Bounds on the lowest ²Σ⁺ and ⁴Σ⁺ levels of LiHeH³⁺ (line with spacings R and 3R/2, R = 1.25 bohr)

Three electrons move in the continuum around fixed nuclei: H, Li and He lie on a line in that order, with spacings R and 3R/2, where R = 1.25. In atomic units Ĥ = h₁ + h₂ + h₃ + 1/r₁₂ + 1/r₁₃ + 1/r₂₃, with h = −∇²/2 − 1/r_H − 3/r_Li − 2/r_He. Energies omit the nuclear repulsion, 3/1.25 + 6/1.875 + 2/3.125 = 6.24. The point group is C∞v, of whose rotations about the z axis only multiples of 45° are used to sort the states. In each of the sectors ²Σ⁺ (totally symmetric) and ⁴Σ⁺, the levels are E₀ ≤ E₁ ≤ …, with each multiplet counted once. Enclose E₀.

Bounds are rounded outwards (lower ones and ρ down, upper ones up). Percentage gaps come from the printed numbers.

The simplest bound unites the centres. With the hydrogen-like g_A = −∇²/2 − 6/r_A, h = (1/6)g_H + (1/2)g_Li + (1/3)g_He, so dropping the repulsion and filling each g's shells gives at least −40.5 for doublets (1s² 2s) and −27 for quartets (1s 2s 2p). The states of h below −0.82 are counted by the eigenvalues above 1 of its Birman–Schwinger kernel. Expanding that in 1950 Sturmians, with a bound on the rest, shows that eigenvalue number 32 is at most 0.974, so there are only 31: 11×σ + 6×π + 3×δ + φ. Gaussian orbitals |i⟩ approximate those, and 4×σ + 2×π more allow for correlation. Bounds on their residuals prove h ≥ Σ eᵢ|i⟩⟨i| − 0.82(1 − P), where P projects on all 39. These are the main ones used below, with their radius about the centre of charge, their mean inverse distance from each kind of centre (which shows where they sit) and their e:

orbital | √⟨r²⟩ | ⟨1/r_H⟩ | ⟨1/r_Li⟩ | ⟨1/r_He⟩ | e
1σ | 0.715 | 0.81 | 2.99 | 0.54 | −6.375
2σ | 1.52 | 0.37 | 0.64 | 1.94 | −3.967
3σ | 1.76 | 1.39 | 0.94 | 0.46 | −2.961
1π | 1.52 | 0.58 | 0.87 | 0.52 | −2.657
4σ | 1.7 | 0.47 | 0.87 | 0.78 | −2.320
5σ | 2.6 | 0.42 | 0.49 | 0.60 | −1.769
1δ | 2.4 | 0.40 | 0.49 | 0.40 | −1.559
6σ | 3.0 | 0.54 | 0.50 | 0.47 | −1.437
1φ | 3.6 | 0.29 | 0.32 | 0.29 | −0.999

Without repulsion a configuration has its bare energy, the sum of its e. Bazley's projection restores part of the repulsion: by Cauchy–Schwarz, 1/r₁₂ is at least the operator that is (Q r₁₂ Q)⁻¹ on a set Q of orbital pairs and 0 elsewhere. One use of it is to split Ĥ into pairs, as half the sum of hᵢ + hⱼ + 2/rᵢⱼ. Each term is then above −9.239 (³Σ⁺) as a triplet and −9.807 (¹Σ⁺) as a singlet. That gives (3/4)(−9.239 − 9.807) ≥ −14.285 for doublets, which have on average 3/2 pairs of each kind, and (3/2)(−9.239) ≥ −13.859 for quartets, whose three pairs are all triplets. With the three projected repulsions kept together, a state with an electron outside P is only known to lie above the other two electrons' bound plus that electron's −0.82. That is a ceiling on the bounds, at −11.172 − 0.82 = −11.992 for doublets and −9.779 − 0.82 = −10.599 for quartets. With all pairs in Q, the sectors with the lowest bounds are:

sector | lowest configuration | bare | configurations | E₀ ≥
²Σ⁺ | (1σ)² 2σ | −6.375 − 6.375 − 3.967 = −16.717 | 2473 | −14.017
²Π | (1σ)² 1π | −6.375 − 6.375 − 2.657 = −15.407 | 3372 | −12.512
²Δ | (1σ)² 1δ | −6.375 − 6.375 − 1.559 = −14.309 | 2411 | ceiling
²Φ | (1σ)² 1φ | −6.375 − 6.375 − 0.999 = −13.749 | 1566 | ceiling
⁴Σ⁺ | 1σ 2σ 3σ | −6.375 − 3.967 − 2.961 = −13.303 | 1028 | −11.656
⁴Π | 1σ 2σ 1π | −6.375 − 3.967 − 2.657 = −12.999 | 1583 | −11.261
⁴Δ | 1σ 2σ 1δ | −6.375 − 3.967 − 1.559 = −11.901 | 1108 | ceiling
⁴Σ⁻ | 1σ (1π)² | −6.375 − 2.657 − 2.657 = −11.689 | 753 | ceiling
⁴Φ | 1σ 2σ 1φ | −6.375 − 3.967 − 0.999 = −11.341 | 715 | ceiling

The next bare energies in ²Σ⁺ are (1σ)² 3σ at −15.711, (1σ)² 4σ at −15.070 and (1σ)² 5σ at −14.519. The next bare energies in ⁴Σ⁺ are 1σ 2σ 4σ at −12.662, 1σ 2σ 5σ at −12.111 and 1σ 2σ 6σ at −11.779. With Q limited to pairs of the lowest orbitals (50 s in all), the ceiling and the first two levels' bounds are:

orbitals | ²Σ⁺ ceiling | E₀ ≥ | E₁ ≥ | ⁴Σ⁺ ceiling | E₀ ≥ | E₁ ≥
2 | −12.196 | −14.338 | −14.270 | −10.634 | −12.776 | −12.135
3 | −12.173 | −14.245 | −13.674 | −10.626 | −12.127 | −11.748
5 | −12.168 | −14.239 | −13.669 | −10.626 | −12.127 | −11.748
8 | −12.138 | −14.196 | −13.088 | −10.620 | −11.737 | −11.570
12 | −12.133 | −14.175 | −12.910 | −10.609 | −11.712 | −11.191
18 | −12.120 | −14.162 | −12.890 | −10.609 | −11.703 | −11.048
31 | −12.114 | −14.152 | −12.877 | −10.606 | −11.694 | −11.043
35 | −12.086 | −14.112 | −12.844 | −10.602 | −11.681 | −11.024
39 | −11.992 | −14.017 | −12.720 | −10.599 | −11.656 | −11.005

For a normalized ψ of K symmetrized correlated Gaussians, λ = ⟨Ĥ⟩ is an upper bound and r = (Ĥ − λ)ψ is the residual. If λ < ρ ≤ E₁, then (Ĥ − E₀)(Ĥ − ρ) ≥ 0, which gives Temple's E₀ ≥ λ − ‖r‖²/(ρ − λ). Even with half its kinetic energy, h is certified to stay above −12. So with T the electrons' kinetic energy and any s > 0, Ĥ + c ≥ (T + s)/2 for c = 36 + s/2. Dividing the product by Ĥ + c discounts the residual's short wavelengths, and gives the weighted bound E₀ ≥ λ − μ(ρ + c)/(ρ − λ) for a certified μ ≥ 2⟨r|(T + s)⁻¹|r⟩. Both norms are rounded up far enough to cover the rounding of λ.

²Σ⁺ has ρ = −12.72, s = 10 and c = 41:

K | λ | ‖r‖² | μ | Temple's bound | weighted bound | seconds
4 | −13.685 | 30.3 | 0.253 | −45.1 | −21.100 | 0.1
8 | −13.790 | 22.8 | 0.102 | −35.1 | −16.486 | 0.2
16 | −13.834 | 14.7 | 0.0405 | −27.1 | −14.863 | 0.5
32 | −13.852 | 9.84 | 0.0146 | −22.55 | −14.217 | 1.9
64 | −13.8579 | 4.72 | 0.00398 | −18.01 | −13.9569 | 5.8
128 | −13.8595 | 2.50 | 0.000868 | −16.06 | −13.8811 | 23
256 | −13.85987 | 1.35 | 0.000194 | −15.05 | −13.86469 | 96

In the last row ρ − λ = 1.13987, so the weighted bound subtracts 0.000194·28.28/1.13987 ≤ 0.00482.

⁴Σ⁺ has ρ = −11.005, s = 10 and c = 41:

K | λ | ‖r‖² | μ | Temple's bound | weighted bound | seconds
4 | −11.369 | 23.1 | 0.246 | −74.9 | −31.641 | 0.1
8 | −11.512 | 21.4 | 0.149 | −53.8 | −20.328 | 0.2
16 | −11.584 | 14.2 | 0.0626 | −36.2 | −14.827 | 0.5
32 | −11.613 | 8.38 | 0.0202 | −25.4 | −12.610 | 1.5
64 | −11.623 | 4.83 | 0.00559 | −19.44 | −11.895 | 6.1
128 | −11.6256 | 2.27 | 0.00125 | −15.29 | −11.6861 | 26
256 | −11.6262 | 1.17 | 0.000255 | −13.51 | −11.6386 | 100

In the last row ρ − λ = 0.6212, so the weighted bound subtracts 0.000255·29.995/0.6212 ≤ 0.0124.

Here are the lower bounds together. In brackets is each one's gap to the best upper bound, relative to the ionization energy (the ion's ground energy, from a separate trial function, less this level's upper bound: −11.035 + 13.859 = 2.824 for ²Σ⁺) and the mean electron repulsion (1.584 for ⁴Σ⁺).

method | ²Σ⁺ | ⁴Σ⁺
united centres | −40.5 (943%) | −27 (971%)
bare | −16.717 (101%) | −13.303 (106%)
pairs | −14.285 (15%) | −13.859 (141%)
Bazley, 39 orbitals | −14.017 (5.6%) | −11.656 (1.9%)
Temple | −15.05 (42%) | −13.51 (119%)
weighted | −13.86469 (0.17%) | −11.6386 (0.78%)
E₀ ∈ | [−13.86469, −13.85987] | [−11.6386, −11.6262]

⁴Σ⁺ − ²Σ⁺ is in [2.22127, 2.23849], and the first row whose bound on ⁴Σ⁺ proves that order is "bare". Adding 6.24 for the centres puts ²Σ⁺ above −7.625, at least 1.597 above separated ground-state Li⁺ + He⁺ + H⁺ (at most −(3 − 5/16)² − 2 ≤ −9.222, by a screened 1s² trial function). Adding 6.24 for the centres puts ⁴Σ⁺ above −5.399, at least 1.601 above separated ground-state Li²⁺ + He⁺ + H (−9/2 − 2 − 1/2 = −7). The lowest doublet is ²Σ⁺, as the same methods give ²Π ≥ −12.512 and at least −11.992 in every other sector. The lowest quartet is ⁴Σ⁺, as the same methods give ⁴Π ≥ −11.261 and at least −10.599 in every other sector. The last trial functions have these means, which are not bounds (Σ runs over the electrons or their pairs, and equivalent centres are averaged):

state | kinetic energy | r₁₂ | Σ1/rᵢⱼ | Σ1/r_H | Σ1/r_Li | Σ1/r_He
²Σ⁺ | 9.438 | 1.66 | 2.638 | 2.000 | 5.924 | 3.081
⁴Σ⁺ | 8.283 | 2.29 | 1.584 | 2.501 | 4.392 | 2.908